A one-dimensional cluster A₄B₂ with contact forces

The real line holds four bosons A of mass 4 and two bosons B of mass 5. H = Σpᵢ²/2mᵢ + Σgᵢⱼδ(xᵢ − xⱼ) over 15 pairs (ħ = 1), where g(AA) = −1, g(AB) = −2 and g(BB) = 1. Is A₄B₂ stable, and where is the bottom E of its spectrum?

Decimal bounds, including those on the margin of stability, are rounded outwards (lower ones down, upper ones up). Percentages come from the printed bounds.

A pair of reduced mass μ has the cusp exp(−κ|x|), with κ = −μg: κ(AA) = 1 × 2 = 2, κ(AB) = 2 × 20/9 = 40/9 and κ(BB) = −1 × 5/2 = −5/2. So A₂ is bound at −½ × 2 × 1 = −1 and AB is bound at −½ × 40/9 × 2 = −40/9.

Hall–Post: the internal kinetic energy is the sum of the pairs' relative ones with weights (mᵢ + mⱼ)/26, and each weight divides that pair's energy. Dropping the BB repulsion leaves E ≥ −6 × 1/(4/13) − 8 × (40/9)/(9/26) = −19799/162 ≥ −122.2161.

Barta: E is at least the least Hψ/ψ of any positive ψ. The product ψ of the 15 cusps cancels every δ, and decays in each gap at the rate a = Σκ of the pairs spanning it. With vᵢ = −∂ᵢ ln ψ/mᵢ, the nine orderings up to reflection have
ordering | a | v | Hψ/ψ = −Σ½mv² | probability
AAAABB | 134/9, 232/9, 98/3, 320/9, 275/18 | −67/18, −49/18, −31/18, −13/18, 73/18, 55/18 | −36925/324 | 0.0632
AAABAB | 134/9, 232/9, 98/3, 383/18, 275/18 | −67/18, −49/18, −31/18, 41/18, 3/2, 55/18 | −28925/324 | 0.1057
AAABBA | 134/9, 232/9, 98/3, 383/18, 134/9 | −67/18, −49/18, −31/18, 41/18, 23/18, 67/18 | −30205/324 | 0.1084
AABAAB | 134/9, 232/9, 419/18, 383/18, 275/18 | −67/18, −49/18, 1/2, 1/2, 3/2, 55/18 | −23165/324 | 0.1483
AABABA | 134/9, 232/9, 419/18, 383/18, 134/9 | −67/18, −49/18, 1/2, 1/2, 23/18, 67/18 | −24445/324 | 0.1522
AABBAA | 134/9, 232/9, 419/18, 232/9, 134/9 | −67/18, −49/18, 1/2, −1/2, 49/18, 67/18 | −27965/324 | 0.0628
ABAAAB | 134/9, 383/18, 419/18, 383/18, 275/18 | −67/18, −23/18, −1/2, 1/2, 3/2, 55/18 | −19645/324 | 0.1797
ABAABA | 134/9, 383/18, 419/18, 383/18, 134/9 | −67/18, −23/18, −1/2, 1/2, 23/18, 67/18 | −775/12 | 0.0922
BAAAAB | 275/18, 383/18, 419/18, 383/18, 275/18 | −55/18, −3/2, −1/2, 1/2, 3/2, 55/18 | −18365/324 | 0.0875
The least value, in AAAABB, proves E ≥ −36925/324 ≥ −113.9661. The probabilities go as 1/Πa, halved for AABBAA, ABAABA and BAAAAB with no separate mirror image, and averaging with their unrounded values gives E ≤ −76.0629.

The v need not be a gradient. Squaring ∂ᵢ + mᵢvᵢ proves E ≥ −max Σ½mv² whenever the separation speeds of two neighbours, before and after their exchange, add up to at least −2g: 2 for AA, 4 for AB and −2 for BB. The optimum rounds to this, with v reversed and negated in mirror images.
ordering | v | Σ½mv²
AAAABB | −3.29, −2.29, −1.29, −0.29, 3.36, 2.36 | 77.7808
AAABAB | −3.51, −2.51, −1.51, 1.44, 1.79, 3.13 | 77.88505
AAABBA | −3.43, −2.43, −1.43, 1.97, 0.97, 3.63 | 77.8377
AABAAB | −3.67, −2.67, −0.32, 0.73, 1.73, 3.42 | 77.7442
AABABA | −3.69, −2.69, −0.01, 0.59, 1.54, 3.85 | 77.97485
AABBAA | −3.55, −2.55, 0.5, −0.5, 2.55, 3.55 | 77.67
ABAAAB | −3.84, −2.02, −0.37, 0.63, 1.63, 3.57 | 77.93585
ABAABA | −3.88, −1.82, −0.5, 0.5, 1.82, 3.88 | 77.7796
BAAAAB | −3.68, −1.5, −0.5, 0.5, 1.5, 3.68 | 77.712
In AABABA, for instance, AA has 2 × 1 = 2, AB has 2.68 + 1.32 = 4 with ABAABA, BA has 0.6 + 3.4 = 4 with AAABBA, AB has 0.95 + 3.05 = 4 with AABBAA and BA has 2.31 + 1.69 = 4 with AABAAB. Hence E ≥ −77.97485.

For an upper bound, let the rate in a gap depend freely on the two groups that it separates: a = 14.7 for A–A₃B₂, 16.4 for B–A₄B, 25.1 for A₂–A₂B₂, 22.8 for AB–A₃B, 32.9 for B₂–A₄, 31.2 for A₃–AB₂ and 24.9 for A₂B–A₂B.
ordering | probability | v | Σ½mv² | contacts Σga
AAAABB | 0.0782 | −3.675, −2.6, −1.525, −0.425, 3.3, 3.28 | 99.66 | −14.7 − 25.1 − 31.2 − 65.8 + 16.4 = −120.4
AAABAB | 0.1128 | −3.675, −2.6, −1.525, 1.68, 1.6, 3.28 | 84.25 | −14.7 − 25.1 − 62.4 − 45.6 − 32.8 = −180.6
AAABBA | 0.1259 | −3.675, −2.6, −1.525, 1.68, 1.62, 3.675 | 85.81 | −14.7 − 25.1 − 62.4 + 22.8 − 29.4 = −108.8
AABAAB | 0.1414 | −3.675, −2.6, 0.04, 0.525, 1.6, 3.28 | 73.10 | −14.7 − 50.2 − 49.8 − 22.8 − 32.8 = −170.3
AABABA | 0.1578 | −3.675, −2.6, 0.04, 0.525, 1.62, 3.675 | 74.66 | −14.7 − 50.2 − 49.8 − 45.6 − 29.4 = −189.7
AABBAA | 0.0716 | −3.675, −2.6, 0.04, −0.04, 2.6, 3.675 | 81.07 | −14.7 − 50.2 + 24.9 − 50.2 − 14.7 = −104.9
ABAAAB | 0.1557 | −3.675, −1.62, −0.525, 0.525, 1.6, 3.28 | 66.69 | −29.4 − 45.6 − 24.9 − 22.8 − 32.8 = −155.5
ABAABA | 0.0868 | −3.675, −1.62, −0.525, 0.525, 1.62, 3.675 | 68.25 | −29.4 − 45.6 − 24.9 − 45.6 − 29.4 = −174.9
BAAAAB | 0.0698 | −3.28, −1.6, −0.525, 0.525, 1.6, 3.28 | 65.13 | −32.8 − 22.8 − 24.9 − 22.8 − 32.8 = −136.1
The unrounded entries give E ≤ −77.0226, and sums of 3, 8 and 24 such functions, which lack in–out correlation between identical particles, give −77.2203, −77.2815 and −77.3341 (1.3 s).

Against E ≤ −77.3341, relative gaps are 58% for Hall–Post, 47% for Barta and 0.65% for the unrounded v, whose bound is −77.8355 (30 ms). Dropping the BB repulsion lowers that to −83.908. Uncertified, the optimum's multipliers (and the trial state) give probability 0.154 (0.159) to AABABA, 0.139 (0.149) to ABAAAB and 0.139 (0.142) to AABAAB, the trial state's three likeliest orderings, while ⟨δ⟩ is 6.55 (6.56) for AA, 7.61 (7.56) for AB and 5.38 (5.71) for BB.

The same bound on the fragments gives thresholds of at least −46.2982 for A + A₃B₂, at least −43.3169 for B + A₄B, at least −29.5614 for AB + A₃B, at least −24.9810 for A₂B + A₂B, at least −24.3002 for A₂ + A₂B₂, at least −12.2580 for A₃ + AB₂ and −10 for B₂ + A₄. So A₄B₂ is stable, by at least 31.0359, or about 40% of |E|.